Klein–Gordon levels of a spinless particle in an algebraic well, from both sides

In the continuum in three dimensions (ħ = c = 1, unit mass), (E − V)²ψ = (1 − ∇²)ψ with V = −1.2/(1 + 0.1r²)². Bound the lowest positive E for ℓ = 0 and ℓ = 1. Errors are relative to the binding energy 1 − E.

Bounds are rounded outwards (lower ones down, upper ones up). Errors come from the printed numbers.

In each sector, and for any φ(r), completing a square gives 1 − ∇² ≥ M = 1 + φ′ + (2ℓ + 2)φ/r − φ². A solution needs (E − V)² ≥ M somewhere, and V ≤ 0, so E ≥ inf L with L = V + √M. From above, a trial energy E < 1 is at or above the level once ⟨(E − V)²⟩ ≥ 1 + ⟨p²⟩ in some state, so any reduced radial function u gives E ≤ ⟨V⟩ + √(1 + ⟨p²⟩ − ⟨V²⟩ + ⟨V⟩²). From a simple start, and with coefficients from convex optimization, each step adds the term that does best and can be rounded and proved in interval arithmetic, with near ties going to the shorter formula. A few of the others, picked by rank, are compared with it, using unrounded and uncertified optima. The tables give L at a few radii, the lower bound's error, and the time to round and prove it. Errors are measured from the middle of a validated node count's interval.

Take ℓ = 0.
1. With φ = 0.8, M = 1.6/r + 0.36 and L ≥ 0.382, tightest at r ≈ 1.3.
2. Adding e^(−r) removes 60% of the error. That gain would be 98% as large with r e^(−2r) and 36% with r/√(0.25 + r²). With φ = 0.88 − 0.88e^(−r), M = 1.76/r + 0.2256 − 1.76e^(−r)/r + 2.4288e^(−r) − 0.7744e^(−2r) and L ≥ 0.464, tightest at r ≈ 1.1.
3. Adding r/(0.5 + r) removes 90% of the error. That gain would be 63% as large with 1/(1 + r) and 6.8% with r e^(−r). With φ = 2.6 − 2.29e^(−r) − 1.75r/(0.5 + r), M = 5.2/r − 5.76 − 5.25/(0.5 + r) + 9.1r/(0.5 + r) + 1.75r/(0.5 + r)² − 3.0625r²/(0.5 + r)² − 4.58e^(−r)/r + 14.198e^(−r) − 8.015r e^(−r)/(0.5 + r) − 5.2441e^(−2r) and L ≥ 0.5128, tightest at r ≈ 0.42 and 1.7.
4. Adding e^(−5r) removes 33% of the error. That gain would be about as large with r/√(1 + r²) and 21% with r/(0.04 + r²). With φ = 3.8 − 3.07e^(−r) − 3.131r/(0.5 + r) − 0.71e^(−5r), φ′ + 2φ/r = 7.6/r + 3.07(r − 2)e^(−r)/r − 6.262(3 + 4r)/(1 + 2r)² + 0.71(5 − 2/r)e^(−5r) and L ≥ 0.5147, tightest at r ≈ 0.43 and 1.8.
A node count gives 0.518475 < E < 0.518476.
step | L(0.3) | L(0.81) | L(1.5) | L(2.4) | L(4) | error | time
1 | 1.207 | 0.471 | 0.395 | 0.530 | 0.694 | 28% | 20 ms
2 | 0.588 | 0.479 | 0.481 | 0.569 | 0.660 | 11% | 70 ms
3 | 0.5291 | 0.5219 | 0.5136 | 0.5165 | 0.5260 | 1.2% | 0.2 s
4 | 0.5156 | 0.5177 | 0.5157 | 0.5179 | 0.5549 | 0.78% | 0.3 s
u = r e^(−0.77r) has ⟨p²⟩ = 0.5929, ⟨V⟩ ≈ −0.6865 and ⟨V²⟩ ≈ 0.5643, so the root is about 1.2247 and E ≤ 0.539 (4.3%). u = r e^(−1.09√(r² + 2.25)) has ⟨p²⟩ ≈ 0.618826, ⟨V⟩ ≈ −0.725160 and ⟨V²⟩ ≈ 0.597695, so the root is about 1.243780 and E ≤ 0.51862 (0.030%). The Schrödinger level, near 0.5802 with its rest mass, is too high by about 13%.

Take ℓ = 1.
1. With φ = 0.68, M = 2.72/r + 0.5376 and L ≥ 0.733, tightest at r ≈ 1.5 and ∞.
2. Adding r/(4 + r²) removes 58% of the error. That gain would be 99.9% as large with r e^(−0.5r). With φ = 0.6 + 1.4r/(4 + r²), M = 2.4/r + 0.64 + 7/(4 + r²) − 1.68r/(4 + r²) − 4.76r²/(4 + r²)² and L ≥ 0.8, tightest at r ≈ 2.1 and ∞.
3. Adding r e^(−r) removes 97% of the error. That gain would be 91% as large with r/(25 + r²). With φ = 0.3 + 3.398r/(4 + r²) − 1.099r e^(−r), M = 1.2/r + 0.91 + 16.99/(4 + r²) − 2.0388r/(4 + r²) − 5.495e^(−r) + 1.7584r e^(−r) − 18.342404r²/(4 + r²)² + 7.468804r²e^(−r)/(4 + r²) − 1.207801r²e^(−2r) and L ≥ 0.846, tightest at r ≈ 1.0, 2.0 and 3.4.
A node count gives 0.847585 < E < 0.847586.
step | L(0.8) | L(1.5) | L(2.4) | L(3.8) | L(6) | error | time
1 | 0.924 | 0.734 | 0.810 | 0.919 | 0.939 | 75% | 20 ms
2 | 1.112 | 0.838 | 0.804 | 0.849 | 0.868 | 31% | 50 ms
3 | 0.8491 | 0.8464 | 0.8463 | 0.8464 | 0.8626 | 1.0% | 0.1 s
u = r² e^(−0.84r) has ⟨p²⟩ = 0.7056, ⟨V⟩ ≈ −0.42725 and ⟨V²⟩ ≈ 0.25262, so the root is about 1.27888 and E ≤ 0.8517 (2.7%). u = r² e^(−0.973√(r² + 1.44)) has ⟨p²⟩ ≈ 0.748736, ⟨V⟩ ≈ −0.450044 and ⟨V²⟩ ≈ 0.266219, so the root is about 1.298097 and E ≤ 0.84806 (0.31%).

Without the node counts, the best bounds above put the step from one of these levels to the next between 0.3273 and 0.3334.